A sum of squares for the transverse-field Ising model on a graph of six sites and six bonds

Each site has a spin ½ with Pauli matrices X, Y, Z, and a string is a product of these. Enclose the lowest eigenvalue E₀ of
  (a) H = −Z₁Z₂ − Z₂Z₃ − Z₂Z₄ − Z₂Z₅ − Z₄Z₆ − Z₅Z₆ − X₁ − X₂ − X₃ − X₄ − X₅ − X₆
  (b) H = 2Z₁Z₂ + 2Z₂Z₃ + Z₂Z₄ + Z₂Z₅ + 4Z₄Z₆ + 4Z₅Z₆ − X₁ − 2X₂ − X₃ − 2X₄ − 2X₅ − 4X₆

Bounds are rounded outwards (lower ones down, upper ones up). Unless stated otherwise, percentages come from the rounded numbers as printed.

(a) Giving each term its own lowest eigenvalue, E₀ ≥ −12. The aim is to write the energy as a constant plus squares A†A, whose means cannot be negative. H is unchanged by the site permutations (1 3) and (4 5). Average the ground state over the group that these generate, and write ≃ between operators that then have equal means. Then H ≃ −2Z₁Z₂ − 2Z₂Z₄ − 2Z₄Z₆ − 2X₁ − X₂ − 2X₄ − X₆. In A†A, two strings with real coefficients leave a cross term only if they commute, and a relative factor i reverses that. Take
  A₁ = 2 − 4X₂ − iY₁Z₂ − 2iY₂Z₄ − 2iY₂Z₅
    A₁†A₁ = 29 − 16X₂ + 8Y₁Y₂ − 16Z₂Z₄ − 16Z₂Z₅ + 8Z₄Z₅ ≃ 29 − 16X₂ + 8Y₁Y₂ − 32Z₂Z₄ + 8Z₄Z₅
  A₂ = 6 − 4Z₂Z₃ − 4X₃ + iY₂Z₃
    A₂†A₂ = 69 − 48Z₂Z₃ − 48X₃ − 8X₂ − 8Y₂Y₃ ≃ 69 − 48Z₁Z₂ − 48X₁ − 8X₂ − 8Y₁Y₂
  A₃ = 8 − 4Z₂Z₅ − 6X₅ + iZ₄Y₆ − 2iZ₅Y₆ − 2Z₄Z₅
    A₃†A₃ = 125 − 64Z₂Z₅ − 96X₅ − 36Z₄Z₅ + 16Z₂Z₄ + 24Y₅Y₆ ≃ 125 − 48Z₂Z₄ − 96X₄ − 36Z₄Z₅ + 24Y₄Y₆
  A₄ = 7Z₄ + Z₅ − 9Z₆ − 3iY₄ + 4iY₆
    A₄†A₄ = 156 + 14Z₄Z₅ − 126Z₄Z₆ − 42X₄ − 18Z₅Z₆ − 72X₆ − 24Y₄Y₆ ≃ 156 + 14Z₄Z₅ − 144Z₄Z₆ − 42X₄ − 72X₆ − 24Y₄Y₆
Let W = 3A₁†A₁ + 3A₂†A₂ + A₃†A₃ + A₄†A₄, and compare it with the energy term by term:
operator | coefficient in W | in 72H
Z₁Z₂ | 3·(−48) = −144 | −144
Z₂Z₄ | 3·(−32) − 48 = −144 | −144
Z₄Z₆ | −144 | −144
X₁ | 3·(−48) = −144 | −144
X₂ | 3·(−16) + 3·(−8) = −72 | −72
X₄ | −96 − 42 = −138 | −144
X₆ | −72 | −72
Y₁Y₂ | 3·8 + 3·(−8) = 0 | 0
Z₄Z₅ | 3·8 − 36 + 14 = 2 | 0
Y₄Y₆ | 24 − 24 = 0 | 0
1 | 3·29 + 3·69 + 125 + 156 = 575 | 0
So 72H ≃ W − 575 − 6X₄ − 2Z₄Z₅. As ⟨W⟩ ≥ 0 and no string's mean exceeds 1 in size, E₀ ≥ (−575 − 6 − 2)/72 = −583/72 ≥ −8.0973.

For an upper bound, take these blocks side by side (unnormalized, with Z = 1 on ↑):
  |↑⟩ + 2|↓⟩ on site 1, with ⟨X₁⟩ = 4/5, ⟨Z₁⟩ = −3/5
  |↑↑⟩ + |↑↓⟩ + 3|↓↑⟩ + 7|↓↓⟩ on sites 2 and 3, with ⟨X₂⟩ = 1/3, ⟨Z₂⟩ = −14/15, ⟨X₃⟩ = 11/15, ⟨Z₂Z₃⟩ = 2/3
  |↑↑⟩ + 2|↑↓⟩ + 2|↓↑⟩ + 7|↓↓⟩ on sites 4 and 6, with ⟨X₄⟩ = ⟨X₆⟩ = 16/29, ⟨Z₄⟩ = ⟨Z₆⟩ = −24/29, ⟨Z₄Z₆⟩ = 21/29
  |↑⟩ + 4|↓⟩ on site 5, with ⟨X₅⟩ = 8/17, ⟨Z₅⟩ = −15/17
A term's mean is the product of its parts' means in the blocks. This gives ⟨H⟩ = −(−3/5)·(−14/15) − 2/3 − (−14/15)·(−24/29) − (−14/15)·(−15/17) − 21/29 − (−15/17)·(−24/29) − 4/5 − 1/3 − 11/15 − 16/29 − 8/17 − 16/29 ≤ −7.7176.

Hence −8.0973 ≤ E₀ ≤ −7.7176, a gap of 4.9% of the trial energy's depth below the spectrum's mean (at 0). Numerically (uncertified) E₀ ≈ −7.8777, so the lower bound has 58% of the slack. Of the unrounded lower bound's slack in the ground state, in shares rounded to add up, the squares in turn hold 39%, 6%, 24%, 11%, and the leftover terms 20%.

(b) Term by term, E₀ ≥ −26. Average as before. Then H ≃ 4Z₁Z₂ + 2Z₂Z₄ + 8Z₄Z₆ − 2X₁ − 2X₂ − 4X₄ − 4X₆. Take
  A₁ = Z₂Z₄ − 2X₄ + 4X₆ − 2iZ₂Y₅ + 2iY₅Z₆ − 4iZ₅Y₆
    A₁†A₁ = 45 + 8Z₂Z₄X₆ − 16X₄X₆ + 16Y₅Y₆ + 32Z₅Z₆ − 8Z₂Z₆ − 16X₅X₆ ≃ 45 + 8Z₂Z₄X₆ − 32X₄X₆ + 16Y₄Y₆ + 32Z₄Z₆ − 8Z₂Z₆
  A₂ = 2 + 3Z₁Z₂ − 2iY₁Z₂ − iY₂Z₄
    A₂†A₂ = 18 + 12Z₁Z₂ − 12X₁ − 6Z₁X₂Z₄
  A₃ = 9 + Z₂Z₄ + 6Z₄Z₆ − 4X₄ − 4X₆ − iZ₂Y₅ + 2iY₅Z₆
    A₃†A₃ = 155 + 18Z₂Z₄ + 108Z₄Z₆ − 72X₄ − 72X₆ + 8Z₂Z₆ − 8Z₂Z₄X₆ + 32X₄X₆ − 16Y₅Y₆ ≃ 155 + 18Z₂Z₄ + 108Z₄Z₆ − 72X₄ − 72X₆ + 8Z₂Z₆ − 8Z₂Z₄X₆ + 32X₄X₆ − 16Y₄Y₆
  A₄ = 2 + 3Z₁Z₂ − 2iZ₁Y₂ + iY₂Z₄ + Z₁Z₄
    A₄†A₄ = 19 + 12Z₁Z₂ − 12X₂ + 6Z₁X₂Z₄ + 6Z₂Z₄
Let W = A₁†A₁ + 3A₂†A₂ + A₃†A₃ + 3A₄†A₄:
operator | in W | in 18H
Z₁Z₂ | 3·12 + 3·12 = 72 | 72
Z₂Z₄ | 18 + 3·6 = 36 | 36
Z₄Z₆ | 32 + 108 = 140 | 144
X₁ | 3·(−12) = −36 | −36
X₂ | 3·(−12) = −36 | −36
X₄ | −72 | −72
X₆ | −72 | −72
Z₂Z₄X₆ | 8 − 8 = 0 | 0
X₄X₆ | −32 + 32 = 0 | 0
Y₄Y₆ | 16 − 16 = 0 | 0
Z₂Z₆ | −8 + 8 = 0 | 0
Z₁X₂Z₄ | 3·(−6) + 3·6 = 0 | 0
1 | 45 + 3·18 + 155 + 3·19 = 311 | 0
So 18H ≃ W − 311 + 4Z₄Z₆. Thus E₀ ≥ (−311 − 4)/18 = −35/2 = −17.5.

For an upper bound, take these blocks side by side:
  |↑⟩ + 4|↓⟩ on site 1, with ⟨X₁⟩ = 8/17, ⟨Z₁⟩ = −15/17
  2|↑↑⟩ + 7|↑↓⟩ + |↓↑⟩ + |↓↓⟩ on sites 2 and 3, with ⟨X₂⟩ = 18/55, ⟨Z₂⟩ = 51/55, ⟨X₃⟩ = 6/11, ⟨Z₂Z₃⟩ = −9/11
  2|↑↑⟩ + |↑↓⟩ + 7|↓↑⟩ + 2|↓↓⟩ on sites 4 and 6, with ⟨X₄⟩ = ⟨X₆⟩ = 16/29, ⟨Z₄⟩ = −24/29, ⟨Z₆⟩ = 24/29, ⟨Z₄Z₆⟩ = −21/29
  |↑⟩ + 4|↓⟩ on site 5, with ⟨X₅⟩ = 8/17, ⟨Z₅⟩ = −15/17
This gives ⟨H⟩ = 2·(−15/17)·(51/55) + 2·(−9/11) + (51/55)·(−24/29) + (51/55)·(−15/17) + 4·(−21/29) + 4·(−15/17)·(24/29) − 8/17 − 2·(18/55) − 6/11 − 2·(16/29) − 2·(8/17) − 4·(16/29) ≤ −16.5978.

Hence −17.5 ≤ E₀ ≤ −16.5978, a gap of 5.4% of the trial energy's depth below the spectrum's mean (at 0). Numerically E₀ ≈ −16.9483, so the lower bound has 61% of the slack. The squares hold 15%, 16%, 18%, 41%, and the leftover terms 10%.